Finite-size gap criteria for a qutrit chain with a matrix-product ground state

On an infinite chain with the states |0⟩, |1⟩, |2⟩, Ω has amplitudes ⋯A(s₁)A(s₂)⋯, where
A(0) = [[0,1], [1,1]]
A(1) = [[1,0], [0,1]]
A(2) = [[1,1], [0,−1]]
In H = Σhᵢ, each h projects 2 adjacent sites on the kernel of their density matrix in Ω. Bound the bulk gap Δ.

All bounds are rounded outwards (lower ones down, upper ones up). The percentage width comes from the printed bounds, as does the percentage after “at least”, which is rounded down.

The entries of A(s₁)A(s₂) give the 2-site states that occur in Ω:
(1,1): |00⟩ + |11⟩ + |12⟩ + |20⟩ + |21⟩ + |22⟩
(1,2): |00⟩ + |01⟩ − |02⟩ + |10⟩ + |12⟩ + 2|20⟩ + |21⟩
(2,1): |00⟩ + |01⟩ + |02⟩ + |10⟩ − |20⟩
(2,2): 2|00⟩ + |01⟩ + |10⟩ + |11⟩ − |12⟩ − |20⟩ − |21⟩ + |22⟩
They span 4 of 9 dimensions. Products of length 2 span all 2×2 matrices and 3 sites have exactly 4 zero-energy states. So on any longer stretch those differ only by their end indices, and Ω is the infinite chain's only one. The range of h is the orthogonal complement, spanned by these orthogonal vectors (squared norms in brackets):
φ₁ = |01⟩ − |10⟩ (2); φ₂ = |11⟩ − |22⟩ (2); φ₃ = 2|00⟩ − |01⟩ − |10⟩ − |11⟩ − |22⟩ (8)
φ₄ = |12⟩ − |21⟩ (2); φ₅ = 2|02⟩ − |12⟩ + 2|20⟩ − |21⟩ (10)

H² is H plus anticommutators, and only those of overlapping terms can be negative. Projectors obey {h₁,h₂} ≥ −c(h₁ + h₂), where c² is the largest eigenvalue x < 1 of h₁h₂. Its distinct blocks with such an x above 0, with the inner products of the unnormalized vectors:
φ₁|0⟩, φ₁|1⟩, φ₂|0⟩, φ₂|1⟩, φ₃|0⟩, φ₃|1⟩, φ₄|2⟩, φ₅|2⟩ against |0⟩φ₁, |1⟩φ₁, |0⟩φ₂, |1⟩φ₂, |0⟩φ₃, |1⟩φ₃, |2⟩φ₄, |2⟩φ₅: [[−1,0,0,0,−1,−2,0,0], [0,−1,1,0,−1,1,0,0], [0,−1,0,0,0,−1,0,−2], [0,0,0,1,0,−1,1,1], [1,1,0,0,5,−1,0,−2], [2,−1,−1,−1,−1,2,1,1], [0,0,0,−1,0,−1,−1,1], [0,0,−2,1,−2,1,−1,5]]; (x − 1)⁴(102400x⁴ − 72640x³ + 15641x² − 1063x + 1) = 0; x = 0.377
φ₁|2⟩, φ₂|2⟩, φ₃|2⟩, φ₄|0⟩, φ₄|1⟩, φ₅|0⟩, φ₅|1⟩ against |2⟩φ₁, |2⟩φ₂, |2⟩φ₃, |0⟩φ₄, |1⟩φ₄, |0⟩φ₅, |1⟩φ₅: [[0,0,0,1,0,−1,−2], [0,1,1,0,1,0,−1], [0,1,1,−1,−1,5,−1], [1,0,1,0,0,0,2], [0,−1,1,0,−1,0,−1], [1,0,5,0,0,4,−2], [2,−1,−1,−2,1,−2,1]]; (x − 1)³(1600x² − 465x + 9)(25x² − 15x + 1) = 0; x = (3 + √5)/10
So c ≤ 0.724: H² ≥ (1 − 2c)H has coefficient −0.448 and fails.

Finite-size criteria. Let εₘ be the least nonzero level of m consecutive terms. Here ε₅ ≥ 0.2740, so for weights wⱼ the translates of (Σwⱼhⱼ)² sum to at least ε₅(Σwⱼ)²H/5, by Cauchy–Schwarz. That sum counts the products of terms n apart with weight qₙ = Σwⱼwⱼ₊ₙ. Compared with q₁H², it lacks only products of commuting terms, which are ≥ 0, and h² = h bounds its excess.
Knabe's flat weights: w = (1, 1, 1, 1, 1), q = (5, 4, 3, 2, 1), so 4H² + H ≥ (5²/5)·0.2740H, and Δ ≥ 0.0925.
Gosset and Mozgunov's j(m + 1 − j): w = (5, 8, 9, 8, 5), q = (259, 224, 154, 80, 25), so 224H² + 35H ≥ (35²/5)·0.2740H, and Δ ≥ 0.143.

The transfer map E(X) = ΣA(s)XA(s)ᵀ is [[2,1,1,2], [0,0,1,0], [0,1,0,0], [1,1,1,3]] on X₁₁,X₁₂,X₂₁,X₂₂. From (x + 1)(x − 1)²(x − 4) = 0 its top eigenvalue is λ = 4, with left eigenvector L = [[1,1], [1,2]] and right R = diag(1, 1). The next in modulus is 1, so the correlation length is 0.721.

Upper bound. Superpose, with phases zˣ = e^(ikx), the states in which site x has B in place of A, where B(0) = e₁₁ + 3e₂₁, B(1) = 2e₁₁ + e₁₂, B(2) = 2e₁₁ − e₁₂ in matrix units eᵢⱼ. A term of H feels only the copies with B under it, and each φ contributes:
φ | N = ⟨φ|BA + zAB⟩ | tr(N†LNR)/‖φ‖²
φ₁ | −ze₁₁ − 3e₁₂ + (3−z)e₂₁ + ze₂₂ | 17 − 12 cos k
φ₂ | (−2+2z)e₁₂ | 4 − 4 cos k
φ₃ | (−6+z)e₁₁ − 5e₁₂ + (−3+3z)e₂₁ + (6−z)e₂₂ | 77/4 − 13 cos k
φ₄ | (2−2z)e₁₂ | 4 − 4 cos k
φ₅ | (−4+4z)e₁₁ + 4e₁₂ + (6−2z)e₂₁ + (6−2z)e₂₂ | 96/5 − 8 cos k
The sum 1269/20 − 41 cos k, over λ²tr(LR) = 48, is the energy per site: 449/960 at k = 0. Less their component 1 along Ω, copies 0,1,2,3 sites apart overlap by 23/12, −1/4, 9/64, −1/64, and the Fourier sum of all overlaps is the squared norm per site, 101/60. So Δ ≤ 0.278. The single mode Σₓe^(ikx)(Oₓ − ⟨O⟩)Ω with O = |2⟩⟨0| and k = 0 gives 0.556. Optimizing B on 1, 2, 3, 4, 5 sites (8, 24, 72, 216, 648 parameters, 2 s) gives Δ ≤ 0.275, 0.26226, 0.26205, 0.26204, 0.26204 at k = 0.

The lower bounds from each length follow. A semidefinite program also finds a γ for which H² − γH splits into positive m-term pieces and positive distant products, so Δ ≥ γ.
m | largest matrix | εₘ ≥ | Knabe | Gosset–Mozgunov | unknowns in the program | γ | seconds
2 | 14 | 0.2763 | none | none | 9 | fails (≈ −0.044) | 0.01
3 | 41 | 0.2877 | none | none | 144 | 0.236 | 0.05
4 | 122 | 0.2688 | 0.0250 | 0.0819 | 1521 | 0.26165 | 2
5 | 365 | 0.2740 | 0.0925 | 0.143 | – | not run | 0.1

So 0.26165 ≤ Δ ≤ 0.26204, a width of 0.15% of the upper bound. The level ε₅ exceeds Δ by at least 4.5%.

Multiplying A(1) by t and rebuilding h gives these brackets, from γ on 4 terms and B on 4 sites:
t | correlation length | Δ
1/3 | 2.00 | 0.00911 to 0.0122
1/2 | 1.62 | 0.0352 to 0.0383
1 | 0.721 | 0.261 to 0.263
2 | 1.79 | 0.0619 to 0.0922
3 | 3.48 | 0 to 0.0284